Zero-range trimers of two identical ²³Na bosons and one ⁴¹K atom

Two identical ²³Na bosons and one ⁴¹K atom are at rest in the continuum, with orbital angular momentum L = 0. Units are such that ħ²/2m = 1 and 23/41. The ²³Na–⁴¹K and ²³Na–²³Na pairs have zero-range s-wave forces, which act only while the third particle's wave number q is below Λ = 1. The scattering length is a₁ = −30, −100, −3000, ∞, 1000, 100 or 20 for the first, with a₂ = −10. Enclose the trimers' energies E = −B.

Bounds and ranges are rounded outwards (lower ends down, upper ends up), with λ and each entry of Schur's maximum rounded up. Percentage excesses come from the printed bounds.

Counting levels. Below the dimer threshold, the number of levels under −B equals the number of eigenvalues above 1 of the Skorniakov–Ter-Martirosian kernel K(q, q′) on 0 < q < Λ (Birman–Schwinger). With k = ħ²/2m, a pair ij and its spectator l have kinetic energy κp² + νq², where κ = kᵢ + kⱼ and ν = kₗ + kᵢkⱼ/κ, and d(q) is the pair's inverse scattering amplitude. Passing a particle k from a pair κ to a pair κ′ contributes w/(π sin φ) times the Legendre function Q₀(z) = artanh(1/z), where sin φ = k/√(κκ′) and w counts the exchanges:
²³Na–⁴¹K has κ = 64/41 and ν = 87/64, so d₁(q) = √(0.8708q² + (41/64)B) − 1/a₁;
²³Na–²³Na has κ = 2 and ν = 87/82, so d₂(q) = √((87/164)q² + (1/2)B) − 1/a₂;
w = 1 and sin φ ≈ 0.3594 give K₁₁ ≈ 0.8857 Q₀[((64/41)q² + (64/41)q′² + B)/((46/41)qq′)]/√(d₁(q) d₁(q′));
w = √2 and sin φ ≈ 0.5660 give K₁₂ ≈ 0.7954 Q₀[(2q² + (64/41)q′² + B)/(2qq′)]/√(d₁(q) d₂(q′)).
K is symmetric, and its other blocks vanish. These decimals are rounded, and everything is calculated from the unrounded κ, ν and sin φ.

Scale invariance. At B = 1/a = 0 and without the cut-off, each block multiplies q^(is − 1/2) by 2w sinh(φs)/[s sin 2φ cosh(πs/2)], with q measured in units of √κ. At s = 0 these form the matrix [1.0961, 1.8234; 1.8234, 0], whose top eigenvalue is at most λ = 2.453. It falls to 1 at s₀ ∈ [1.01935, 1.01936], so when every a is infinite there is an Efimov tower, with energy ratios tending to exp(2π/s₀) ≈ 475.3. Since Q₀ is positive and falls as B grows, Schur's test rules out levels below −B if d(q) ≥ λq√(ν/κ) for all q < Λ. Take a₁ = 20, where the threshold is at B ≈ 0.003902. The worst q is Λ, so B ≤ max of κ(λΛ√(ν/κ) + 1/a)² − νΛ², that is of 7.19 and 4.63.

Sharper tests. A trace of K² or K⁴ below 1 also excludes levels. For two-sided bounds, K is interpolated at n Gauss points on each of about 5 panels (more at shallower depths). Analyticity bounds the error in the Hilbert–Schmidt norm by a δ ∝ 3⁻ⁿ, and no eigenvalue moves by more. For the lowest level:
test | B ≥ | B ≤ | its excess over the best lower bound | time
Schur's test | – | 7.19 | 12490% | <0.01 s
tr K² < 1 | – | 0.0907 | 59% | 0.06 s
tr K⁴ < 1 | – | 0.0606 | 6.1% | 0.05 s
n = 7, δ ≈ 0.096 | 0.034 | 0.094 | 65% | 0.08 s
n = 10, δ ≈ 0.0036 | 0.0560 | 0.0582 | 1.9% | 0.08 s
n = 14, δ ≈ 4.4×10⁻⁵ | 0.057094 | 0.057121 | 0.023% | 0.1 s
n = 19, δ ≈ 1.8×10⁻⁷ | 0.05710771 | 0.05710795 | 0.00042% | 0.1 s
At that level K's largest eigenvalues in size are about 1.000, −0.491, 0.196, −0.099 and 0.038; all but the 1 are slack in the traces. The leading eigenvector is 67% ²³Na–⁴¹K and 33% ²³Na–²³Na. As the depth below threshold shrinks, the three highest eigenvalues rise (uncertified; the trace runs over all, unrounded):
depth | first | second | third | tr K²
5 | 0.0567 | 0.00032 | 2.3×10⁻⁶ | 0.004157
0.5 | 0.4296 | 0.0287 | 0.00217 | 0.2352
0.05 | 1.014 | 0.2028 | 0.0400 | 1.330
0.005 | 1.466 | 0.4783 | 0.1396 | 2.865
0.0005 | 1.795 | 0.7154 | 0.2345 | 4.343
5×10⁻⁶ | 2.098 | 0.8867 | 0.2969 | 5.856
5×10⁻⁸ | 2.144 | 0.9074 | 0.3040 | 6.092

The spectrum, with n = 19 (14 for the last column) and up to five levels. Depths are measured from the threshold.
a₁ | threshold B | depths of the levels | any other is shallower than
−30 | 0 | [0.02514, 0.02515] | 1×10⁻⁹
−100 | 0 | [0.03297, 0.03298] | 1×10⁻⁹
−3000 | 0 | [0.03647, 0.03648] | 1×10⁻⁹
∞ | 0 | [0.03659, 0.03660]; [2.123×10⁻⁹, 2.124×10⁻⁹] | 1×10⁻⁹
1000 | 1.561×10⁻⁶ | [0.03696, 0.03697]; [1.677×10⁻⁶, 1.678×10⁻⁶] | 1×10⁻⁹
100 | 0.0001561 | [0.04022, 0.04023]; [2.385×10⁻⁵, 2.386×10⁻⁵] | 2×10⁻⁸
20 | 0.003902 | [0.05320, 0.05321] | 4×10⁻⁷
At a₁ = −30, −100 and −3000 the trimer is Borromean, as no pair binds.